Moment hierarchy for the spin-1 Heisenberg model on a six-coordinated tetragonal net, J = (−1, 1)

Spins 1 sit on an infinite six-coordinated tetragonal net. Its 3D cell has four sites (A1 to A4), and A2(0,1,1) is A2 shifted by (0,1,1) cells. Each cell's twelve bonds form two symmetry classes:
class 1, J₁ = −1: A1–A2, A1–A2(0,1,1), A1–A3, A1–A3(1,0,0), A2–A4, A2–A4(1,0,−1), A3–A4, A3–A4(0,1,0) (making a connected net)
class 2, J₂ = 1: A1–A1(0,0,1), A2–A2(0,0,1), A3–A3(0,0,1), A4–A4(0,0,1) (making chains)
H = Σ J Sᵢ·Sⱼ counts each bond once, with ħ = 1. Bound the ground-state energy per site, e.

Bounds and proved ranges are rounded outwards (lower ends down, upper ends up), and a tiny safety margin can shift even round values. Gaps and percentages come from the printed numbers.

Let c₁, c₂ be the means of ⟨S·S⟩ over each class. Then e = −2c₁ + c₂. Adding angular momenta shows −c₁ ≥ −1 on a bond and 2c₂ ≥ −3 on a two-arm star (A1, A1(0,0,1), A1(0,0,−1)). Multiplying by 2 and 0.5 and summing gives e ≥ −3.5000.

Any state bounds e from above. These repeat a unit along the given cell vectors, perhaps with commuting or disjoint gates on top, so that interval arithmetic can evaluate them on the infinite lattice.
optimized unit | repeated by | e ≤
16 unentangled spins | (1,1,0) (1,−1,−1) (0,0,2) | −2.4142
16 spins with 48 commuting gates exp(−iθSᶻSᶻ), one a bond, in local axes | (1,1,0) (1,−1,−1) (0,0,2) | −2.5317
two 8-site clusters | (1,1,0) (1,−1,−1) (0,0,2) | −2.4802
two 8-site clusters joined by eight 2-site gates | (1,1,0) (1,−1,−1) (0,0,2) | −2.5394

The matrix ⟨P†Q⟩ over any list of operators is positive semidefinite in every state. A ground state averaged over symmetries keeps its energy, so entries can be equated under translations and 16 point operations, and many vanish or coincide by spin symmetries and time reversal. Optimizing over the remaining entries, or moments, is a semidefinite program, whose dual certificate is verified in interval arithmetic. The list is centred on A1, with 1 included, and reach is the sum of an operator's sites' distances from the centre, in bonds. For example, with A1, A2, A1(0,0,1) as sites 0 to 2, the matrix's real part, summed over components, includes
P \ Q | S₀ | S₁ | S₂ | iS₀×S₁ | iS₀×S₂
S₀ | 2 | c₁ | c₂ | −c₁ | −c₂
S₁ | c₁ | 2 | ⟨S₁·S₂⟩ | c₁ | 0
S₂ | c₂ | ⟨S₁·S₂⟩ | 2 | 0 | c₂
iS₀×S₁ | −c₁ | c₁ | 0 | 4 − c₁ − ⟨(S₀·S₁)²⟩ | 2⟨S₁·S₂⟩ − Re⟨(S₀·S₁)(S₀·S₂)⟩
iS₀×S₂ | −c₂ | 0 | c₂ | 2⟨S₁·S₂⟩ − Re⟨(S₀·S₁)(S₀·S₂)⟩ | 4 − c₂ − ⟨(S₀·S₂)²⟩

rung | operators added (how many) | moments | e ≥ | relative gap to −2.5394 | uncertified c₁, c₂ | seconds
1 | Sᵢ to reach 1 (7) | 8 | −6.0001 | 136% | 2.00, −2.00 | <0.1
2 | Sᵢ to reach 3 (73) | 102 | −4.9440 | 95% | 1.53, −1.89 | <0.1
3 | Sᵢ·Sⱼ on bonds to reach 3 (36) | 190 | −4.9440 | 95% | 1.53, −1.89 | <0.1
4 | Sᵢ×Sⱼ on bonds to reach 3 (36) | 346 | −2.7870 | 9.8% | 0.78, −1.23 | 0.2
5 | rank-2 SᵢSⱼ on bonds to reach 3 (36) | 346 | −2.7870 | 9.8% | 0.78, −1.23 | 0.2
6 | products of spins two steps apart to reach 2 (105) | 1033 | −2.7116 | 6.8% | 0.75, −1.21 | 1
7 | three-spin products to reach 2 (60) | 1366 | −2.7037 | 6.5% | 0.74, −1.22 | 2
8 | Sᵢ to reach 4 (157); Sᵢ·Sⱼ on bonds to reach 4 (42); Sᵢ×Sⱼ on bonds to reach 4 (42); rank-2 SᵢSⱼ on bonds to reach 4 (42); three-spin products to reach 3 (180) | 4447 | −2.6830 | 5.7% | 0.74, −1.21 | 32
Rank 2 is the symmetric traceless part of the tensor product, and pairs two steps apart get all three products. Three-spin products live on connected triples, as Sᵢ(Sⱼ·Sₖ) and Sᵢ·(Sⱼ×Sₖ). The levels of a bond require −c₁ ≥ −1, but rungs 1, 2 and 3 have −2.00, −1.53 and −1.53. Rung 4 has −0.78.

Starting from rung 7's −2.7037, each group of operators is either dropped or extended by one shell, and the extensions' gains were used to choose rung 8:
operators | e ≥ if dropped | next reach (how many) | moments | e ≥ if extended
Sᵢ | −2.8170 | 4 (157) | 2443 | −2.6909
Sᵢ·Sⱼ on bonds | −2.7220 | 4 (42) | 1401 | −2.7036
Sᵢ×Sⱼ on bonds | −2.8425 | 4 (42) | 1436 | −2.7030
rank-2 SᵢSⱼ on bonds | −2.7037 | 4 (42) | 1471 | −2.7037
products of spins two steps apart | −2.7522 | 3 (141) | 1623 | −2.7027
three-spin products | −2.7116 | 3 (180) | 2922 | −2.6961
Dropping Sᵢ×Sⱼ on bonds costs most, 0.1388 or 84% of that rung's gap. Of the extensions that were run, that of Sᵢ gains most, 0.0128 or 7.8% of that rung's gap.

Rung 8 raises the −3.5000 worked out above to −2.6830, with a separate certificate that isn't printed. So −2.6830 ≤ e ≤ −2.5394, which is 0.1252 to 0.2688 below the unentangled state's −2.4142. Diagonalizing 12 sites with periods (1,0,1) (1,0,−2) (0,1,2) gives an uncertified −1.6897, which the upper bound rules out for the infinite lattice. Minimizing and maximizing a mean under rung 7 and e ≤ −2.5394 bounds it too.
symmetry-averaged mean | rung 8, uncertified | best trial state | proved range
c₁ | 0.738 | 0.671 | 0.584 to 0.841
c₂ | −1.208 | −1.198 | −1.372 to −0.859
S·S on A1–A2(0,1,0) (2 steps) | −0.585 | not run | −0.921 to −0.169
S·S on A1–A4 (2 steps) | 0.891 | not run | ≥ 0.155
S·S on A1–A4(0,0,1) (3 steps) | −0.903 | not run | −1.218 to −0.105
S·S on A1–A2(0,1,−1) (3 steps) | 0.329 | not run | ≥ −0.681
S·S on A1–A4(0,0,2) (4 steps) | 0.784 | not run | not run

At other values of J₂, rung 7 and a state with commuting gates, its repeating unit and angles chosen afresh for each row, give these bounds, beside the rung's uncertified means:
J₂ | e ≥ | e ≤ | relative gap | c₁ | c₂ | S·S on A1–A2(0,1,0)
0.25 | −1.9022 | −1.8628 | 2.1% | 0.87 | −0.66 | −0.08
0.5 | −2.1283 | −2.0010 | 6.4% | 0.80 | −1.05 | −0.43
0.75 | −2.4062 | −2.2395 | 7.4% | 0.77 | −1.16 | −0.54
1.25 | −3.0122 | −2.8295 | 6.5% | 0.72 | −1.25 | −0.61
1.5 | −3.3280 | −3.1313 | 6.3% | 0.71 | −1.27 | −0.63
2 | −3.9742 | −3.7437 | 6.2% | 0.68 | −1.31 | −0.63